Which orbitals give the best lower bound from a few operators: 6 electrons in 6 orbitals of hydroxyacetone with its C2–O3 bond stretched to 2.50 Å

Hydroxyacetone (C₃H₆O₂, SMILES CC(=O)CO, with its heavy atoms numbered from the left), with its C2–O3 bond stretched from 1.21 to 2.50 Å. Bond lengths in Å: C2–C4 1.52. We keep 6 electrons in 6 atom-centred combinations of RHF/6-31G orbitals, and freeze the other 34. They are 1 = sp(C2→C4), 2 = sp(C4→C2), 3 = sp(C2), 4 = p(O3), 5 = p(C2), 6 = p′(O3).

Let a_p and b_p remove an up and a down electron from orbital p, and E_pq = a_p†a_q + b_p†b_q. Then H = Σ h_pq E_pq + ½ Σ (pq|rs) (E_pq E_rs − δ_qr E_ps) is defined by these rounded integrals, with h_pq = h_qp and (pq|rs) = (qp|rs) = (rs|pq). Any others are set to zero. That can drop small repulsion integrals, apart from their mean field, which we add to h. With that and the rounding, this H is only a model of the active space. Energies are in millihartree.
h11 = −2415, h22 = −1952, h33 = −2447, h44 = −2214, h55 = −2179, h66 = −2263, h12 = −478, h13 = −145, h16 = 8, h23 = −98, h26 = −5, h36 = −34, h45 = −5
(11|11) = 806, (11|22) = 490, (11|33) = 555, (11|44) = 196, (11|55) = 606, (11|66) = 208, (22|22) = 793, (22|33) = 334, (22|44) = 158, (22|55) = 371, (22|66) = 165, (33|33) = 663, (33|44) = 252, (33|55) = 544, (33|66) = 273, (44|44) = 794, (44|55) = 201, (44|66) = 716, (55|55) = 603, (55|66) = 213, (66|66) = 797
(12|12) = 14, (13|13) = 47, (15|15) = 60, (23|23) = 8, (25|25) = 2, (35|35) = 71, (36|36) = 4, (46|46) = 40
(11|12) = 22, (11|13) = 37, (11|16) = 6, (11|23) = 4, (11|36) = −6, (11|45) = −4, (22|12) = 20, (22|13) = 32, (22|16) = 3, (22|23) = −36, (22|26) = −4, (33|12) = −6, (33|13) = 9, (33|16) = −2, (33|23) = 26, (44|13) = −3, (44|23) = 9, (44|36) = −21, (44|45) = −5, (55|13) = 16, (55|16) = 3, (55|23) = 13, (55|36) = −4, (55|45) = −3, (66|13) = −4, (66|23) = 10, (66|36) = −23, (66|45) = −4
(12|13) = 7, (12|23) = −2, (13|16) = −2, (13|23) = −5, (15|35) = 33, (25|35) = 4, (34|46) = −2, (35|46) = 2

E₀ is the lowest energy of this finite-basis H for 6 electrons with total spin 0. ⟨H⟩ is linear in the moments γ_pq = ⟨E_pq⟩ and Γ(pq|rs) = ⟨E_pq E_rs⟩ − δ_qr γ_ps, the spin-free one- and two-electron reduced density matrices (RDMs). As H is real, we can take the state to be real, with γ_pq = γ_qp and Γ(pq|rs) = Γ(rs|pq) = Γ(qp|sr). Minimizing ⟨H⟩ over all values of the moments that meet a chosen set of necessary conditions is a semidefinite program, and gives a lower bound (the variational 2-RDM method, or bootstrap).

Our operators are the excitations E_pq, the triplet excitations M_pq = √6 b_p†a_q, the singlet pairs S_pq = b_q a_p + b_p a_q, the triplet pairs T_pq = √6 a_q a_p, the hole pairs S† and T†, and c_p = √2 a_p and c†. The square roots only clear fractions. Averaging a state over all directions of its spin leaves γ and Γ unchanged, so we always do so, for trial states too. Then γ and Γ determine the averages of our operators' products. Normal ordering gives
⟨E_pq†E_rs⟩ = δ_pr γ_qs + Γ(qp|rs)
⟨M_pq†M_rs⟩ = 3δ_pr γ_qs − Γ(qp|rs) − 2Γ(qs|rp)
⟨S_pq†S_rs⟩ = Γ(pr|qs) + Γ(ps|qr)
⟨T_pq†T_rs⟩ = Γ(pr|qs) − Γ(ps|qr)

The N-representability conditions that we impose are:
- Sum rules, two for the number of electrons and one for the total spin: Σ γ_pp = 6, Σ_r Γ(pq|rr) = 5γ_pq and Σ_r Γ(pr|rq) = −γ_pq.
- Box bounds: 0 ≤ γ_pp ≤ 2, 0 ≤ Γ(pp|qq) ≤ 4, and any other γ is within ±1 and Γ within ±2.
- ⟨A†A⟩ ≥ 0 for each single operator A above.
- The square O†O has ⟨O†O⟩ ≥ 0 for every real combination O of the operators in a chosen basis, so that their moment matrix ⟨A†B⟩ is positive semidefinite. It has a block for each type of operator, and the constant 1 counts as type E. Complete blocks give the P (S, T), Q (S†, T†) and G (E, M) conditions.

This H is small enough to diagonalize, so we do that first. To make a trial state, we take the main kets of the exact lowest state, and optimize and round their amplitudes. This trial state, which we don't normalize, gives an upper bound. In its kets, pq creates the singlet pair a_p†b_q† + a_q†b_p†, and pp creates a_p†b_p†.
ψ = 50|12 36 45⟩ + 42|22 36 45⟩ + 40|11 36 45⟩ + 20|12 35 46⟩ + 18|22 35 46⟩ + 17|11 35 46⟩ + 17|12 33 44⟩ − 17|26 33 45⟩ + 16|12 45 66⟩ + 15|11 45 66⟩ + 14|11 33 44⟩ + 14|22 33 44⟩ − 13|16 33 45⟩ + 12|22 45 66⟩ + 9|11 36 44⟩ + 9|12 36 44⟩ + 8|12 33 45⟩ + 7|22 33 45⟩ + 7|22 36 44⟩ + 6|11 33 45⟩ + 6|23 45 66⟩ − 6|25 33 46⟩ − 5|12 33 66⟩ + 5|13 45 66⟩ − 5|15 33 46⟩ − 5|22 33 66⟩ − 4|11 33 66⟩ + 3|15 24 36⟩ − 2|26 33 44⟩ + |12 55 66⟩
Its energy is U ≈ −9188.188. The orbitals hold 0.96, 0.99, 1.04, 1.05, 0.94 and 1.02 electrons. By the gap we mean U minus the lower bound, and by a gain or loss a rise or fall of the lower bound. We also solve with complete blocks beforehand, and use that bound and E₀ to judge our progress and decide when to stop.

We start with these operators in the basis:
Complete blocks: S†, T†
The bound is then −10464.

A complete block is the same condition in any orbitals, but a few operators are not, and nor are the box bounds. We add up to 24 operators in these orbitals, and then start again in localized orbitals that span the same space. To set that budget, we made a first run in each set of orbitals, not shown here. Each could go past 12 operators while its gap was still large, but had to stop once it had 24 or more. They added 24 and 24 respectively, and both were cut off with their gaps still large. We took the smallest number, but at least 12. At each step we look for single operators or small groups that would rule out the current minimizer, and shortlist them, mainly by cheap estimates that use ψ. We try each candidate by solving again, and keep the one that raises the bound most per operator. Those that we show or work through are picked afterwards: the winner, and a sample that favours large gains and violations. Choices are made before rounding, and ties or very near ties are broken arbitrarily. Gains, losses and computed bounds follow from the rounded gaps, so a very small gain or loss shows as zero. Moments, matrix entries, weights and other diagnostics are each rounded from unrounded values, so they can disagree in the last digits, or show as zero when small. Numbers are computed in floating point unless they are called proved. Proved bounds are rounded outwards, and the windows between them come from the printed numbers. By the minimizer we mean the optimal moments, taken near their analytic centre if they aren't unique.

The dual solution is a certificate: it writes ⟨H⟩ as the bound plus nonnegative terms, such as weighted squares. A term's slack is its value in ψ, so the slacks add up to the gap and show where the bound, or ψ, falls short. In a tight certificate, an operator's square can therefore have a large weight only if the operator nearly annihilates ψ. A certificate's split into squares isn't unique, so squares that we quote in different places can come from different splits. If a square averages to −v at the minimizer, forcing it up to zero should raise the bound by about kv²/2, where k is its stiffness. A new operator often gains more than that, since it allows other squares too. One extra solve gives the stiffness of every square: 1/k = gᵀ(∇²Φ)⁻¹g, where g is the gradient of that average with respect to the independent moments, and Φ = −μ Σ log det is the interior-point solver's barrier, summed over the blocks and scalar inequalities, at the central path's point with μ = gap/200.

Step 1. The gap is 1276. We try 12 candidates, and show 9.
Slack in each block or other part of the certificate, leaving out any that rounds to zero: box bounds 128, single operators 398, S† 208, T† 542.
(a) The minimizer has Γ(15|64) = −1.68 (0.00 in ψ; coefficient 0 in ⟨H⟩) and Γ(25|64) = 1.47 (0.00 in ψ; coefficient 0 in ⟨H⟩). For A = M41, B = M42 and C = M65,
⟨A†A⟩ = 3γ11 − 2Γ(11|44) − Γ(14|41) = 0
⟨A†B⟩ = 3γ12 − 2Γ(12|44) − Γ(14|42) = 2.67, ⟨B†B⟩ = 3γ22 − 2Γ(22|44) − Γ(24|42) = 0.52
⟨A†C⟩ = −Γ(14|65) − 2Γ(15|64) = 2.40, ⟨B†C⟩ = −Γ(24|65) − 2Γ(25|64) = −2.20, ⟨C†C⟩ = 3γ55 − 2Γ(55|66) − Γ(56|65) = 0.20
So O = A − 0.9B − 0.9C has ⟨O†O⟩ = −12, against 0.6 in ψ.
Adding M41, M42 and M65 would give the enlarged matrix the lowest eigenvalue −4.6, whose eigenvector's square has stiffness 3.7, which suggests a gain of 39. They gain 86.
(b) The minimizer has Γ(12|22) = 0.92 (0.47 in ψ; coefficient 40 in ⟨H⟩, counting every term with this moment), Γ(13|22) = −1.14 (0.10 in ψ; coefficient 64 in ⟨H⟩), Γ(22|23) = 0.52 (0.08 in ψ; coefficient −72 in ⟨H⟩), Γ(11|22) = 0.14, Γ(12|21) = 0.14, Γ(12|23) = 0.30, Γ(22|22) = 0, Γ(22|33) = 1.86 and Γ(23|32) = −0.76. For O = S22 − 0.9 S12 − 0.5 S23,
⟨O†O⟩ = 2Γ(22|22) + 0.81[Γ(11|22) + Γ(12|21)] + 0.25[Γ(22|33) + Γ(23|32)] − 3.6Γ(12|22) − 2Γ(22|23) + 0.9[Γ(12|23) + Γ(13|22)] = 0.00 + 0.23 + 0.28 − 3.31 − 1.04 − 0.76 = −4.60, against 0.15 in ψ.
Adding S12, S22 and S23 would give eigenvalue −2.2 and stiffness 160, so we expect 387. They gain 184.
(c) The minimizer has Γ(36|44) = 1.65 (0.51 in ψ; coefficient −42 in ⟨H⟩), Γ(34|46) = −0.84 (−0.19 in ψ; coefficient −4 in ⟨H⟩), Γ(44|66) = 0 (1.04 in ψ), Γ(33|44) = 0.40, Γ(34|43) = 0.01 and Γ(46|64) = 0. For O = T46 + 0.9 T34,
⟨O†O⟩ = [Γ(44|66) − Γ(46|64)] + 0.81[Γ(33|44) − Γ(34|43)] + 1.8[Γ(34|46) − Γ(36|44)] = 0.00 + 0.32 − 4.48 = −4.16, against 1.5 in ψ.
Adding T34 and T46 would give eigenvalue −2.3 and stiffness 56, so we expect 148. They gain 128.
Gains from other candidates: E21 and E22 → 110; M35, M41 and M42 → 85; M41 and M42 → 82; M61 and M62 → 97; S12 and S22 → 124; T15 and T25 → 88.
We keep T34 and T46.

Step 2. The gap is 1148. We try 13 candidates, and show 7.
(a) The minimizer has Γ(13|22) = −1.27 (0.10 in ψ; coefficient 64 in ⟨H⟩), Γ(22|23) = 0.58 (0.08 in ψ; coefficient −72 in ⟨H⟩), Γ(12|22) = 0.84 (0.47 in ψ; coefficient 40 in ⟨H⟩), Γ(11|22) = 0.28, Γ(12|21) = 0.28, Γ(12|23) = 0.29, Γ(22|22) = 0, Γ(22|33) = 1.85 and Γ(23|32) = −0.78. For O = S22 − 0.8 S12 − 0.6 S23,
⟨O†O⟩ = 2Γ(22|22) + 0.64[Γ(11|22) + Γ(12|21)] + 0.36[Γ(22|33) + Γ(23|32)] − 3.2Γ(12|22) − 2.4Γ(22|23) + 0.96[Γ(12|23) + Γ(13|22)] = 0.00 + 0.36 + 0.39 − 2.69 − 1.39 − 0.94 = −4.27, against 0.18 in ψ.
Adding S12, S22 and S23 would give eigenvalue −2.1 and stiffness 150, so we expect 331. They gain 143.
(b) The minimizer has Γ(44|66) = 0.01 (1.04 in ψ) and Γ(55|66) = 2.00 (1.00 in ψ). For A = E66, B = E11, C = E44 and D = E55,
⟨A†A⟩ = γ66 + Γ(66|66) = 1.00
⟨A†B⟩ = Γ(11|66) = 1.29, ⟨B†B⟩ = γ11 + Γ(11|11) = 0.98
⟨A†C⟩ = Γ(44|66) = 0.01, ⟨B†C⟩ = Γ(11|44) = 1.70, ⟨C†C⟩ = γ44 + Γ(44|44) = 1
⟨A†D⟩ = Γ(55|66) = 2.00, ⟨B†D⟩ = Γ(11|55) = 0.03, ⟨C†D⟩ = Γ(44|55) = 1.32, ⟨D†D⟩ = γ55 + Γ(55|55) = 1.37
So O = A − 0.9B + 0.9C − 0.9D has ⟨O†O⟩ = −7.0, against 0.55 in ψ.
Adding E11, E44, E55 and E66 would give eigenvalue −2.1 and stiffness 250, so we expect 551. They gain 271.
Gains from other candidates: M41, M42, M43 and M65 → 54; M41, M42 and M65 → 53; S11, S12, S22 and S23 → 202; T14 → 8; T56 → 10.
We keep E11, E44, E55 and E66. To see why E66 and E11 go together, note that E66|12 36 45⟩ = E11|12 36 45⟩. So this ket of ψ is annihilated by E66 − E11. Its square averages to 0.54 in ψ, against 1.2 for E66 alone. The new certificate has E11 in the square of E66 − 0.98 E11 + 0.94 E44 − 0.56 E55, with weight 79.

Step 3. The gap is 877. We try 29 candidates, and show 10.
Terms with most slack, taking at most one from each block: the square of T46† − 0.12 T34† − 0.08 T24† − 0.04 T14† + … with weight 133 has 215; the square of S22† − 0.61 S12† − 0.48 S23† + 0.27 S55† + … with weight 35 has 103; the square of T46 + 0.29 T34 with weight 61 has 101.
(a) The minimizer has Γ(44|66) = 0.15 (1.04 in ψ) and Γ(46|64) = −0.08 (−0.93 in ψ; coefficient 40 in ⟨H⟩). For A = T46, B = T34 and C = T15,
⟨A†A⟩ = Γ(44|66) − Γ(46|64) = 0.231
⟨A†B⟩ = Γ(34|46) − Γ(36|44) = −0.807, ⟨B†B⟩ = Γ(33|44) − Γ(34|43) = 2.82
⟨A†C⟩ = Γ(14|56) − Γ(16|54) = 0.00, ⟨B†C⟩ = Γ(13|54) − Γ(14|53) = −0.83, ⟨C†C⟩ = Γ(11|55) − Γ(15|51) = 1.35
So O = A + 0.3B + 0.2C has ⟨O†O⟩ = −0.045, against 1.7 in ψ.
Adding T15 would give eigenvalue −0.044 and stiffness 120, so we expect less than 1. It gains 1.
(b) The minimizer has Γ(12|22) = 0.90 (0.47 in ψ; coefficient 40 in ⟨H⟩), Γ(13|22) = −1.08 (0.10 in ψ; coefficient 64 in ⟨H⟩), Γ(22|23) = 0.52 (0.08 in ψ; coefficient −72 in ⟨H⟩), Γ(11|22) = 0.13, Γ(12|21) = 0.13, Γ(12|23) = 0.37, Γ(22|22) = 0, Γ(22|33) = 1.54 and Γ(23|32) = −0.56. For O = S22 − 0.9 S12 − 0.5 S23,
⟨O†O⟩ = 2Γ(22|22) + 0.81[Γ(11|22) + Γ(12|21)] + 0.25[Γ(22|33) + Γ(23|32)] − 3.6Γ(12|22) − 2Γ(22|23) + 0.9[Γ(12|23) + Γ(13|22)] = 0.00 + 0.21 + 0.25 − 3.24 − 1.04 − 0.64 = −4.46, against 0.15 in ψ.
Adding S12, S22 and S23 would give eigenvalue −2.2 and stiffness 180, so we expect 436. They gain 202.
(c) The minimizer has Γ(45|66) = 1.36 (0.17 in ψ; coefficient −8 in ⟨H⟩), Γ(46|65) = −0.66 (−0.02 in ψ; coefficient 0 in ⟨H⟩), Γ(44|66) = 0.15 (1.04 in ψ), Γ(46|64) = −0.08, Γ(55|66) = 0.92 and Γ(56|65) = −0.43. For O = T46 − 0.8 T56,
⟨O†O⟩ = [Γ(44|66) − Γ(46|64)] + 0.64[Γ(55|66) − Γ(56|65)] − 1.6[Γ(45|66) − Γ(46|65)] = 0.23 + 0.86 − 3.23 = −2.14, against 2.2 in ψ.
Adding T56 would give eigenvalue −1.3 and stiffness 18, so we expect 15. It gains 11. The new minimizer satisfies this square mainly by moving Γ(45|66) from 1.36 to 0.36.
Gains from other candidates: the constant → 411; E12 → 17; E21 → 6; E26 → 1; E45 → 16; M41 and M42 → 29; T14 → 10.
We keep the constant.

Step 4. The gap is 466. We try 28 candidates, and show 10.
Terms with most slack: the square of S23† − 0.93 S22† + 0.71 S12† − 0.53 S55† + … with weight 16 has 66; the square of E66 + 0.88 E44 − 0.25 E11 − 1.81 + … with weight 331 has 57; the square of T15† + 0.96 T25† − 0.69 T35† + 0.2 T56† + … with weight 28 has 48.
The off-diagonal moments that lower the minimizer's energy most, relative to ψ, are Γ(13|22) = −1.23 (0.10 in ψ; coefficient 64 in ⟨H⟩), γ23 = 0.45 (0.16 in ψ; coefficient −196 in ⟨H⟩) and Γ(35|35) = −0.58 (0.00 in ψ; coefficient 71 in ⟨H⟩).
add | lowest eigenvector of the enlarged matrix | eigenvalue −v | eigenvector's square in ψ | k | kv²/2 | gain
E12 | 0.7 E12 − 0.7 E11 + 0.2 E66 − 0.2 + … | −0.42 | 0.031 | 220 | 19 | 33
E13 | 0.7 E13 − 0.6 E66 + 0.4 E11 + 0.3 + … | −0.53 | 0.37 | 83 | 12 | 23
E13, E21, E22 | 0.6 E22 + 0.5 E13 − 0.4 E21 − 0.4 E66 + … | −2.1 | 0.20 | 92 | 203 | 225
E13, E22 | 0.6 E13 + 0.6 E22 − 0.5 E66 + 0.2 E11 + … | −1.6 | 0.33 | 110 | 141 | 124
E22, E31 | 0.6 E31 + 0.6 E22 − 0.5 E66 + 0.2 E11 + … | −1.6 | 0.26 | 120 | 154 | 140
E26 | 0.7 E44 + 0.4 E26 − 0.4 E11 − 0.3 E55 + … | −0.16 | 0.22 | 120 | 2 | 5
E63 | 0.7 E66 − 0.6 E63 − 0.3 E11 + 0.2 E44 + … | −0.56 | 0.41 | 140 | 22 | 55
M21, M23, M26 | 0.7 M23 − 0.6 M26 − 0.4 M21 | −4.1 | 0.73 | 14 | 118 | 51
S12, S22, S23 | 0.7 S22 − 0.6 S12 − 0.4 S23 | −2.2 | 0.09 | 160 | 387 | 180
T24 | 0.6 T34 − 0.6 T24 + 0.5 T46 | −1.1 | 0.66 | 22 | 13 | 9
We keep E13, E21 and E22. The operator E21 − E22 takes an electron from the antibonding combination of sp(C2→C4) and sp(C4→C2), φ1 − φ2 (where φ_p is orbital p), which holds only 0.017 electrons. So its square averages to only 0.045 in ψ, against 1.5 for E21 alone. The new certificate has E21 in the square of E22 − 0.97 E21 − 0.4 E11 + 0.15 + …, with weight 128, and its cross terms with E21 supply −283 of the coefficient −956 of γ12 in ⟨H⟩.

Step 5. The gap is 241.0. We try 23 candidates, and show 9.
Slack by part: single operators 23, E 74, S† 85, T† 59.
Terms with most slack: the square of E66 + 0.92 E44 − 0.26 E11 − 1.82 + … with weight 324 has 58; the square of S23† − 0.95 S22† − 0.68 S12† − 0.66 S13† + … with weight 19 has 30; the square of T23† + 0.99 T26† − 0.82 T13† − 0.64 T16† + … with weight 4.2 has 19.
Off the diagonal, the energy is lowered most by Γ(15|53) = −0.51 (−0.02 in ψ; coefficient 66 in ⟨H⟩), Γ(36|44) = 1.20 (0.51 in ψ; coefficient −42 in ⟨H⟩) and Γ(13|22) = −0.27 (0.10 in ψ; coefficient 64 in ⟨H⟩).
add | eigenvector | −v | in ψ | k | kv²/2 | gain
E12 | 0.8 E11 − 0.6 E12 − 0.2 E55 + 0.1 + … | −0.36 | 0.045 | 120 | 7.8 | 19.9
E26 | 0.6 E26 − 0.5 E11 + 0.5 E44 − 0.2 E22 + … | −0.47 | 0.23 | 45 | 5.0 | 7.4
E32 | 0.5 E21 + 0.5 E11 + 0.4 E32 − 0.4 E22 + … | −0.066 | 0.12 | 210 | 0.5 | 3.1
E45 | 0.6 E45 − 0.5 E66 − 0.4 E44 + 0.3 E22 + … | −0.74 | 0.47 | 21 | 5.7 | 9.4
E63 | 0.5 E44 − 0.5 E63 + 0.4 E66 − 0.4 E11 + … | −0.32 | 0.21 | 140 | 7.2 | 32.0
M21, M22 | 0.8 M21 − 0.6 M22 | −0.49 | 0.012 | 100 | 12 | 11.1
S15, S25, S35 | 0.6 S25 − 0.5 S15 − 0.5 S35 | −0.84 | 0.019 | 78 | 28 | 20.7
S15, S25, S56 | 0.7 S25 − 0.6 S15 + 0.4 S56 | −0.87 | 0.23 | 47 | 18 | 18.6
T56 | 0.8 T56 − 0.6 T46 − 0.08 T34 | −0.80 | 1.0 | 6.7 | 2.1 | 1.9
We keep E63, which moves an electron from sp(C2) to p′(O3).

Step 6. The gap is 209.0. We try 21 candidates, and show 7.
add | eigenvector | −v | in ψ | k | kv²/2 | gain
E12 | 0.7 E11 − 0.6 E12 − 0.3 E55 + 0.2 E66 + … | −0.42 | 0.053 | 96 | 8.5 | 24.1
E45 | 0.7 E45 − 0.5 E44 + 0.3 E55 + 0.2 E11 + … | −0.71 | 0.61 | 21 | 5.3 | 9.8
E61 | 0.7 E61 + 0.5 E66 − 0.5 E55 + 0.2 E21 + … | −0.68 | 0.27 | 18 | 4.2 | 7.3
M41, M42 | 0.8 M41 − 0.6 M42 | −1.1 | 0.03 | 28 | 17 | 11.7
M51, M52, M56 | 0.6 M56 + 0.6 M51 − 0.5 M52 | −2.4 | 0.35 | 3.6 | 10 | 8.3
S11, S22 | 0.8 S11 − 0.5 S22 | −0.30 | 0.073 | 210 | 9.5 | 9.0
T35 | 0.8 T35 − 0.6 T34 + … | −0.67 | 1.2 | 8.0 | 1.8 | 1.9
We keep E12, which moves an electron from sp(C4→C2) to sp(C2→C4). The operator E12 − E11 takes an electron from the antibonding combination of sp(C4→C2) and sp(C2→C4), φ2 − φ1, which holds only 0.017 electrons. So its square averages to only 0.049 in ψ, against 1.5 for E12 alone. The new certificate has E12 in the square of E22 − 0.6 E21 + 0.53 E12 − 0.41 E11 − 1.15 + …, with weight 208, and its cross terms with E12 supply −345 of the coefficient −956 of γ12 in ⟨H⟩.

In tables, O combines the new operators, and perhaps some already in the basis, so that its square has a negative average at the minimizer.

Steps 7 to 15, showing only what we keep:
step | gap | add | O | ⟨O†O⟩ | in ψ | gain
7 | 184.9 | E36 | E55 − E66 − 0.7 E36 + 0.5 E12 + 0.5 E21 | −0.50 | 0.83 | 15.5
8 | 169.4 | E45 | E45 − 0.8 E44 | −1.0 | 1.7 | 12.8
9 | 156.6 | S15, S25, S35 | S25 − S35 − 0.9 S15 | −2.5 | 0.06 | 26.1
10 | 130.5 | E31 | E31 − 0.7 E45 + 0.5 E44 − 0.4 E66 | −0.68 | 1.1 | 11.3
11 | 119.2 | E32 | E31 − E32 | −0.91 | 0.017 | 18.7
12 | 100.5 | E54 | E55 − 0.5 E54 − 0.2 E45 − 0.2 E66 | −0.21 | 0.93 | 9.1
13 | 91.4 | S12, S55 | S55 − 0.6 S12 | −1.1 | 0.40 | 11.0
14 | 80.4 | E16 | E32 + 0.9 E16 − 0.8 E31 | −1.3 | 0.50 | 5.1
15 | 75.3 | S33 | S55 + 0.5 S33 | −0.25 | 0.10 | 6.8

With 24 operators added, the bound is −9256.7 and the gap is 68.5.

The sum-of-squares certificate for the conditions that we chose, rounded to rational numbers and verified in exact arithmetic, proves E₀ ≥ −9256.7. These are some of its main squares:
weight | operator | slack
393 | E66 + 0.95 E44 − 0.17 E63 − 2.38 + … | 9
294 | E22 − 0.46 E21 + 0.3 E12 − 0.94 + … | 4
104 | S12† + 0.66 S22† + 0.63 S11† + 0.21 S13† + … | 2
The operator E22 − E21 takes an electron from the antibonding combination of sp(C4→C2) and sp(C2→C4), φ2 − φ1, which holds only 0.017 electrons. So its square averages to only 0.045 in ψ, against 1.4 for E22 alone.

With the trial state, we have proved −9256.7 ≤ E₀ ≤ −9188.1, a window of 68.6. Our earlier diagonalization gave E₀ ≈ −9192.5, so the lower bound is off by 64.2 and the upper by 4.4.

Now take localized orbitals. In terms of the first set of orbitals χ, they are:
1 = σ(C2–C4) ≈ 0.71χ1 + 0.70χ2 − 0.06χ6
2 = sp(C2) ≈ 0.96χ3 + 0.29χ6
3 = p(O3) ≈ χ4
4 = p(C2) ≈ χ5
5 = p′(O3) ≈ −0.29χ3 + 0.96χ6
6 = σ*(C2–C4) ≈ 0.70χ1 − 0.71χ2
The integrals are rounded afresh, so E₀ may change a little:
h11 = −2661, h22 = −2454, h33 = −2211, h44 = −2181, h55 = −2252, h66 = −1706, h12 = −164, h15 = 26, h16 = −229, h25 = 15, h26 = −44, h34 = −2, h56 = 7
(11|11) = 698, (11|22) = 416, (11|33) = 178, (11|44) = 490, (11|55) = 212, (11|66) = 630, (22|22) = 605, (22|33) = 280, (22|44) = 514, (22|55) = 332, (22|66) = 425, (33|33) = 792, (33|44) = 202, (33|55) = 686, (33|66) = 178, (44|44) = 603, (44|55) = 244, (44|66) = 486, (55|55) = 736, (55|66) = 213, (66|66) = 619
(12|12) = 21, (14|14) = 33, (15|15) = 6, (16|16) = 154, (23|23) = 3, (24|24) = 65, (25|25) = 62, (26|26) = 28, (35|35) = 37, (45|45) = 6, (46|46) = 30, (56|56) = 4
(11|12) = 25, (11|15) = 24, (11|16) = 5, (11|25) = −72, (11|26) = 39, (11|34) = 8, (11|56) = −6, (22|12) = 21, (22|16) = 103, (22|25) = −89, (22|26) = −7, (22|34) = 7, (22|56) = 7, (33|12) = −4, (33|15) = −30, (33|16) = 19, (33|25) = 111, (33|26) = −6, (33|34) = −25, (33|56) = 3, (44|12) = 23, (44|15) = 11, (44|16) = 117, (44|25) = −94, (44|26) = 6, (44|34) = 11, (44|56) = 8, (55|12) = −3, (55|15) = −31, (55|16) = 31, (55|25) = 108, (55|26) = −7, (55|34) = −19, (55|56) = 4, (66|12) = 17, (66|15) = 22, (66|25) = −75, (66|26) = 28, (66|34) = 8, (66|56) = −3
(12|15) = −5, (12|16) = 13, (12|25) = −8, (12|26) = 19, (12|56) = −6, (13|35) = −2, (14|24) = 26, (14|45) = −5, (14|46) = 29, (15|16) = −3, (15|25) = −9, (15|26) = −4, (15|56) = 2, (16|25) = −27, (16|26) = −7, (16|34) = 2, (16|56) = 11, (23|24) = 4, (23|35) = 9, (24|45) = −18, (24|46) = 21, (25|34) = −7, (25|56) = −2, (26|56) = −9, (35|45) = −2, (45|46) = −4

As before, we first diagonalize H, solve with complete blocks, and make a trial state:
ψ = 50|11 25 34⟩ + 35|11 22 34⟩ + 22|11 24 35⟩ + 21|11 22 33⟩ − 13|15 22 34⟩ + 7|11 25 33⟩ − 6|11 34 55⟩ − 5|14 22 35⟩ − 4|25 34 66⟩ − 3|22 34 66⟩ − 2|11 33 55⟩ − 2|22 33 66⟩ − 2|24 35 66⟩ + |13 22 46⟩ − |14 25 36⟩ − |15 23 46⟩ + |16 34 55⟩ + |22 34 56⟩
Its energy is U ≈ −9183.460. The orbitals hold 1.94, 1.30, 1.05, 0.95, 0.75 and 0.02 electrons, each rounded separately.

With the same starting basis, the bound is −10266.

Step 1. The gap is 1083. We try 12 candidates, and show 6.
Slack by part: box bounds 44, single operators 120, S† 328, T† 591.
Terms with most slack: the square of T35† − 0.39 T23† + 0.06 T13† − 0.05 T45† + … with weight 214 has 410; the square of S26† − 0.65 S56† − 0.43 S16† + 0.33 S66† + … with weight 63 has 147.
Off the diagonal, the energy is lowered most by Γ(25|33) = −1.18 (0.45 in ψ; coefficient 222 in ⟨H⟩), Γ(16|44) = −1.15 (−0.01 in ψ; coefficient 234 in ⟨H⟩) and Γ(16|22) = −1.03 (−0.02 in ψ; coefficient 206 in ⟨H⟩).
Gains from some candidates: E16, E44 and E55 → 101; E44 and E55 → 32; M31, M36 and M64 → 34; M36 and M64 → 6; S25 and S55 → 81; T23 and T35 → 82.
A larger group can help where its members can't. So when progress is slow, we may also add many of a block's operators at once, and repeatedly drop those that the certificate needs least. Of the groups along the way that are small enough for one step (never over 14) and keep over 15% of the gain that the pruning starts with, we take the one that gains most per operator. Blocks that are hardly violated or lack fewer than four operators are left out. A dash means that the operators added gain too little to be worth pruning, or that pruning left no such group.
block | lowest eigenvalue if complete | missing operators | gain from all | group left by pruning | its gain | per operator
E | −4.0 | 37 | 1042 | 1, E25, E33, E55 | 536 | 134
M | −5.0 | 36 | 257 | M26, M31, M36, M51, M56 | 112 | 22
S | −2.2 | 21 | 268 | S25, S55 | 81 | 41
T | −2.2 | 15 | 156 | T23, T35 | 82 | 41
We keep the constant, E25, E33 and E55.

Step 2. The gap is 547. We try 22 candidates, and show 11.
Slack by part: box bounds 1, single operators 16, E 24, S† 265, T† 241.
Terms with most slack: the square of S66† + 0.99 S11† + 0.9 S26† − 0.87 S16† + … with weight 22 has 111; the square of T35† + 0.69 T14† − 0.5 T45† − 0.32 T23† + … with weight 22 has 76.
(a) The minimizer has Γ(26|66) = −1.00 (0.00 in ψ; coefficient 56 in ⟨H⟩), Γ(22|66) = 0.23, Γ(26|62) = −0.12 and Γ(66|66) = 0. For O = S26 + S66,
⟨O†O⟩ = [Γ(22|66) + Γ(26|62)] + 2Γ(66|66) + 4Γ(26|66) = 0.11 + 0.00 − 4.00 = −3.89, against 0.04 in ψ.
Adding S26 and S66 would give eigenvalue −1.9 and stiffness 56, so we expect 101. They gain 48.
(b) The minimizer has Γ(26|66) = −1.00 (0.00 in ψ; coefficient 56 in ⟨H⟩). For A = M26, B = M66 and C = M16,
⟨A†A⟩ = 3γ66 − 2Γ(22|66) − Γ(26|62) = 0
⟨A†B⟩ = −3Γ(26|66) = 2.99, ⟨B†B⟩ = 3γ66 − 3Γ(66|66) = 0.35
⟨A†C⟩ = −2Γ(12|66) − Γ(16|62) = 0.39, ⟨B†C⟩ = −3Γ(16|66) = −1.23, ⟨C†C⟩ = 3γ66 − 2Γ(11|66) − Γ(16|61) = 0.35
So O = A − B − 0.5C has ⟨O†O⟩ = −7.2, against 0.04 in ψ.
Adding M16, M26 and M66 would give eigenvalue −3.2 and stiffness 15, so we expect 77. They gain 48.
(c) The minimizer has Γ(16|52) = 0.63 (−0.02 in ψ; coefficient −54 in ⟨H⟩), Γ(16|55) = 0.59 (−0.01 in ψ; coefficient 62 in ⟨H⟩), γ55 = 0.96, γ66 = 0.12, Γ(16|61) = 0, Γ(25|52) = 0.33, Γ(25|55) = −0.44 and Γ(55|55) = 0.13. For O = E16 − 0.5 E25 − 0.5 E55,
⟨O†O⟩ = [γ66 + Γ(16|61)] + 0.25[γ55 + Γ(25|52)] + 0.25[γ55 + Γ(55|55)] − Γ(16|52) − Γ(16|55) + 0.5Γ(25|55) = 0.12 + 0.32 + 0.27 − 0.63 − 0.59 − 0.22 = −0.73, against 0.47 in ψ.
Adding E16 would give eigenvalue −0.67 and stiffness 200, so we expect 45. It gains 77.
Gains from other candidates: E22 → 40; E26 → 2; E43 → 20; E52 → 35; E56 → 2; E66 → 2; M21, M26 and M66 → 69; M26 and M66 → 48.
We keep E16, which moves an electron from σ*(C2–C4) to σ(C2–C4). Since E16 takes an electron from the nearly empty σ*(C2–C4), it nearly annihilates ψ, and its square averages to only 0.014 there. The new certificate has E16 in the square of E16 − 0.65 E33 − 0.59 E55 + 1.26 + …, with weight 93.

Step 3. The gap is 470. We try 21 candidates, and show 7.
Off the diagonal, the energy is lowered most by Γ(25|33) = −0.56 (0.45 in ψ; coefficient 222 in ⟨H⟩), γ16 = 0.18 (−0.01 in ψ; coefficient −458 in ⟨H⟩) and Γ(25|44) = 0.84 (0.41 in ψ; coefficient −188 in ⟨H⟩).
add | eigenvector | −v | in ψ | k | kv²/2 | gain
E22 | 0.8 E16 + 0.4 E22 − 0.2 E33 − 0.4 + … | −0.22 | 0.020 | 320 | 8 | 43
E43 | 0.8 E55 − 0.5 E43 + 0.2 E16 − 0.2 + … | −0.50 | 0.73 | 84 | 11 | 30
E52 | 0.8 E16 − 0.4 E52 − 0.2 E33 + 0.2 + … | −0.40 | 0.40 | 270 | 22 | 62
E62 | 0.8 E16 − 0.4 E62 + 0.2 E55 − 0.3 + … | −0.33 | 0.29 | 230 | 13 | 23
M26, M66 | 0.7 M26 − 0.7 M66 | −3.1 | 0.02 | 22 | 106 | 56
S16, S26, S66 | 0.7 S66 + 0.6 S26 − 0.4 S16 | −2.5 | 0.02 | 69 | 216 | 85
S26, S66 | 0.7 S66 + 0.7 S26 | −2.1 | 0.02 | 53 | 117 | 56
We keep E52, which moves an electron from sp(C2) to p′(O3). The new certificate has E52 in the square of E33 + 0.95 E55 + 0.22 E52 − 2.15 + …, with weight 194, and its cross terms with E52 supply 84 of the coefficient 222 of Γ(25|33) in ⟨H⟩.

Step 4. The gap is 408. We try 21 candidates, and show 11.
Slack by part: box bounds 1, single operators 4, E 32, S† 225, T† 146.
Terms with most slack: the square of S16† − 0.72 S11† − 0.62 S66† − 0.34 S26† + … with weight 58 has 96; the square of T35† + 0.56 T13† − 0.36 T45† − 0.2 T36† + … with weight 23 has 57; the square of E55 + E33 + 0.42 E25 − 2.31 + … with weight 215 has 23.
(a) The minimizer has Γ(26|66) = −0.95 (0.00 in ψ; coefficient 56 in ⟨H⟩), γ66 = 0.07, Γ(22|66) = 0.13, Γ(26|62) = −0.07 and Γ(66|66) = 0. For O = M26 − M66,
⟨O†O⟩ = [3γ66 − 2Γ(22|66) − Γ(26|62)] + [3γ66 − 3Γ(66|66)] + 6Γ(26|66) = 0.02 + 0.21 − 5.70 = −5.47, against 0.03 in ψ.
Adding M26 and M66 would give eigenvalue −2.7 and stiffness 26, so we expect 95. They gain 49.
(b) The minimizer has γ16 = 0.19 (−0.01 in ψ; coefficient −458 in ⟨H⟩), Γ(16|22) = −0.11 (−0.02 in ψ; coefficient 206 in ⟨H⟩), γ22 = 1.32, Γ(16|61) = 0 and Γ(22|22) = 0.82. For O = E16 + 0.5 E22 − 0.7,
⟨O†O⟩ = [γ66 + Γ(16|61)] + 0.25[γ22 + Γ(22|22)] + 0.49 + Γ(16|22) − 1.4γ16 − 0.7γ22 = 0.07 + 0.54 + 0.49 − 0.11 − 0.27 − 0.92 = −0.20, against 0.070 in ψ.
Adding E22 would give eigenvalue −0.14 and stiffness 580, so we expect 6. It gains 29.
(c) The minimizer has Γ(16|66) = 0.60 (0.00 in ψ; coefficient 0 in ⟨H⟩). For O = E16 − E66,
⟨O†O⟩ = [γ66 + Γ(16|61)] + [γ66 + Γ(66|66)] − 2Γ(16|66) = 0.07 + 0.07 − 1.20 = −1.06, against 0.04 in ψ.
Adding E66 would give eigenvalue −0.78 and stiffness 110, so we expect 33. It gains 69.
Gains from other candidates: E12 → 10; E34 → 66; E61 → 10; E62 → 15; E62 and E66 → 106; M26, M56 and M66 → 52; S16, S26 and S66 → 91; S26 and S66 → 49.
We keep E66, which counts the electrons in σ*(C2–C4). The new certificate has E66 in the square of E16 − 0.97 E66 + 0.32 E55 − 0.61 + …, with weight 83.

Steps 5 to 20, showing only what we keep:
step | gap | add | O | ⟨O†O⟩ | in ψ | gain
5 | 339 | E34 | E34 + E66 − 0.8 E55 | −3.2 | 2.0 | 69
6 | 269.7 | E26 | E26 + 0.9 E66 | −1.3 | 0.03 | 48.2
7 | 221.5 | E22 | E55 + 0.7 E22 + 0.5 E25 − 1.7 | −0.26 | 0.17 | 37.4
8 | 184.1 | E61 | E16 + 0.3 E61 | −0.076 | 0.10 | 23.0
9 | 161.1 | E65 | E66 − 0.8 E65 | −1.5 | 0.50 | 19.7
10 | 141.4 | E15 | E15 + 0.9 E66 − 0.7 E33 + 0.5 E22 | −0.30 | 0.10 | 10.3
11 | 131.1 | E62 | E33 − 0.8 E22 − 0.8 E65 + 0.7 E62 − 0.6 E34 | −0.48 | 1.2 | 11.3
12 | 119.8 | E56 | E56 + 0.4 E34 + 0.4 E55 | −0.74 | 0.43 | 7.7
13 | 112.1 | S44, S66 | S44 + S66 | −4.8 | 0.02 | 18.4
14 | 93.7 | S26 | S26 + S44 | −1.6 | 0.01 | 7.6
15 | 86.1 | S25 | S44 − 0.6 S25 | −0.88 | 0.42 | 6.3
16 | 79.8 | E11 | E26 + 0.6 E66 + 0.5 E11 + 0.1 E62 − 0.8 | −0.055 | 0.062 | 6.2
17 | 73.6 | S22 | S44 + 0.4 S22 − 0.4 S25 | −0.22 | 0.050 | 4.6
18 | 69.0 | S56 | S44 − S56 | −2.5 | 0.01 | 4.1
19 | 64.9 | S16 | S16 + S44 | −0.31 | 0.001 | 3.8
20 | 61.1 | E21 | E22 − 0.7 E66 − 0.6 E11 − 0.6 E25 − 0.4 E21 − 0.3 E34 | −0.022 | 0.22 | 2.9

With 24 operators added, the bound is −9241.7 and the gap is 58.2.

The sum-of-squares certificate for the conditions that we chose, rounded to rational numbers and verified in exact arithmetic, proves E₀ ≥ −9241.7. These are some of its main squares:
weight | operator | slack
334 | E33 + 0.97 E55 + 0.39 E25 − 2.3 + … | 14
311 | E16 − 0.32 E66 − 0.28 E11 + 0.52 + … | 3
79 | S15† + 0.35 S25† − 0.09 S56† − 0.08 S16† + … | 1
Note that S15†|15 22 34⟩ = S25†|11 25 34⟩ and S15†|14 22 35⟩ = −0.5 S25†|11 25 34⟩. In ψ, |15 22 34⟩, |14 22 35⟩ and |11 25 34⟩ have amplitudes −13, −5 and 50, so they cancel in S15† + 0.21 S25†. Its square averages to 0.016 in ψ, against 0.090 for S15† alone.

With the trial state, we have proved −9241.7 ≤ E₀ ≤ −9183.4, a window of 58.3. Our earlier diagonalization gave E₀ ≈ −9186.7, so the lower bound is off by 55.0 and the upper by 3.3.

Each set of orbitals has its own trial state, and complete blocks would leave them gaps of 25.02 and 23.77. So to compare them, we give how far each gap is above that:
operators added, at most | atom-centred orbitals | localized orbitals
0 | 1251 | 1059
5 | 1123 | 446
10 | 216.0 | 160.3
14 | 131.6 | 96.0
19 | 75.5 | 56.0
24 | 43.5 | 34.4